The inverse-distance sum at O′ in triplet HOO⁺ from density matrices under an energy cap

HOO⁺ lies in the yz plane, with z pointing from O to O′ and H on the +y side. It has O–H = 1.03 Å, O–O′ = 1.22 Å and ∠HOO′ = 117°. Ĥ is the Coulomb Hamiltonian of 10 electrons (6 more are frozen) in 8 orbitals: 4a′² 5a′² 6a′² 1a″² 7a′¹ 2a″¹ of Hartree–Fock (ROHF) in cc-pVDZ, and the 2 virtual combinations closest to the STO-3G space. Its rounded integrals define a finite-basis problem, not the continuum one. Energies are in mEh, with totals counted from E(ROHF) = −149.792 Eh. The spin-averaged Fock levels are 4a′ −1543, 5a′ −1184 (45% on O′), 6a′ −1082 (74% on O), 1a″ −1080 (66% on O), 7a′ −659 (88% on O′), 2a″ −613 (66% on O′), 8a′ 56 (57% on H) and 9a′ 203 (50% on O). Percentages are uncertified weights of orbitals on atoms and, below, of vectors in excitations i → a of the ROHF determinant (only the largest are listed).

ψ is the lowest of 768 ³A″ states (in Cs), and A is the inverse-distance sum at O′, Σ1/r over the active electrons, with r measured from the O′ nucleus (in a₀⁻¹). Operators are projected on these states. Enclose ⟨A⟩ in ψ by semidefinite programs over the 616 elements of the spin-averaged one- and two-electron density matrices, given the electron number N, the spin S and an upper bound U on the energy. Only the mean of S² is imposed, which is weaker than working in the state of largest S_z. Bounds are rounded outwards. Widths are taken from the printed bounds; other table entries, intermediate steps and diagnostics use unrounded values.

The one-electron matrix of A has the rounded eigenvalues 0.266, 0.376, 0.405, 0.414, 0.989, 1.179, 1.193, 1.267. Filling the unrounded ones from either end with 6 up spins and 4 down spins gives A₋ = 5.09 ≤ A ≤ A₊ = 10.08. Shell by shell, ROHF gives 2×0.789 (4a′) + 2×0.748 (5a′) + 2×0.579 (6a′) + 2×0.636 (1a″) + 1.108 (7a′) + 0.948 (2a″) ≈ 7.56. Every state has ⟨O†O⟩ ≥ 0 for O ~ aa (D), a†a† (Q) and a†a (G), and ⟨O†O + OO†⟩ ≥ 0 for aaa (T1). For O ~ a†a that keep its spin and spatial symmetry, the eigenstate ψ also obeys 16 Brillouin equations ⟨[Ĥ, O]⟩ = 0 (B) and, being the lowest, stability, ⟨[O†, [Ĥ, O]]⟩ ≥ 0 (St). So ⟨A⟩ lies between the extremes of A over all density matrices that pass these tests and have ⟨Ĥ⟩ ≤ U; no gap is needed. With U = −87.55, from full CI, verified dual solutions give these intervals, whose widths are in units of 0.0614, the distance from ROHF's 7.5608 to the uncertified true 7.6222:
conditions | largest block | seconds | energy ≥ | ⟨A⟩ | width
D and occupations ≤ 2 | 24 | 0.99 | −7802 | [5.24, 10.09] | 79
DQ | 24 | 1.1 | −1080 | [6.62, 8.50] | 31
DQG | 40 | 3.5 | −112 | [7.42, 7.82] | 6.5
DQG + B | 40 | 2.7 | −112 | [7.55, 7.71] | 2.6
DQG + T1 | 94 | 11 | −103 | [7.46, 7.78] | 5.2
DQG + T1 + B | 94 | 12 | −103 | [7.56, 7.69] | 2.1

B removes 60% of the DQG width. It cannot raise the energy bound, since the relaxed set is closed under orbital rotations. T1 takes the distance from that bound to U from 24.45 to 15.45, for which a square-root law predicts a width of 0.4×√(15.45/24.45) ≈ 0.32; it is 0.32. Keeping occupations between 0 and 2, DQG + B gives [7.54, 7.72] without D, [7.46, 7.89] without Q and [6.90, 8.34] without G.

On states of this N and S, with the squares O†O sorted by O's spin, the DQG certificates read, with rounded multipliers, A − 7.42 ⪰ 0.00388(U − Ĥ) + squares, whose mean in ψ includes 68% from singlet G, 14% from triplet G and 11% from singlet Q; and 7.82 − A ⪰ 0.00411(U − Ĥ) + squares, whose mean in ψ includes 69% from singlet G, 12% from singlet Q and 12% from triplet G. DQG's extreme one-electron density matrices (uncertified) differ most in:
element | of A | at the minimum | in ψ | at the maximum
1a″–2a″ | 0.354 | −0.087 | 0.044 | 0.165
6a′–7a′ | 0.207 | 0.019 | 0.081 | 0.157
5a′–8a′ | 0.165 | −0.108 | −0.043 | 0.002
4a′–8a′ | 0.063 | −0.018 | 0.018 | 0.054
The minimum has |⟨[Ĥ, O]⟩| = 180 for the rotation of 5a′ into 9a′, and a violated doublet T1 condition, led by a(2a″) a(2a″) a(9a′). The maximum has |⟨[Ĥ, O]⟩| = 180 for the rotation of 5a′ into 9a′, and a violated doublet T1 condition, led by a(5a′) a(5a′) a(8a′).

Looser caps give these intervals, beside the extremes over genuine states under the same cap:
cap U | all ³A″ states (uncertified) | DQG | DQG + B | DQG + B + St
none | – | [5.09, 10.08] | [5.33, 9.93] | [6.55, 8.77]
0 (ROHF) | [7.26, 8.00] | [7.21, 8.05] | [7.44, 7.84] | [7.44, 7.84]
−82.9 (CISD) | [7.54, 7.71] | [7.40, 7.84] | [7.54, 7.72] | [7.54, 7.72]
−87.55 (full CI) | [7.6182, 7.6262] | [7.42, 7.82] | [7.55, 7.71] | [7.55, 7.71]

Under the ROHF cap, DQG + B gives a narrower interval than perfect knowledge of which density matrices belong to states would. With no cap, B and St leave 44% of DQG's interval, and B alone 92%.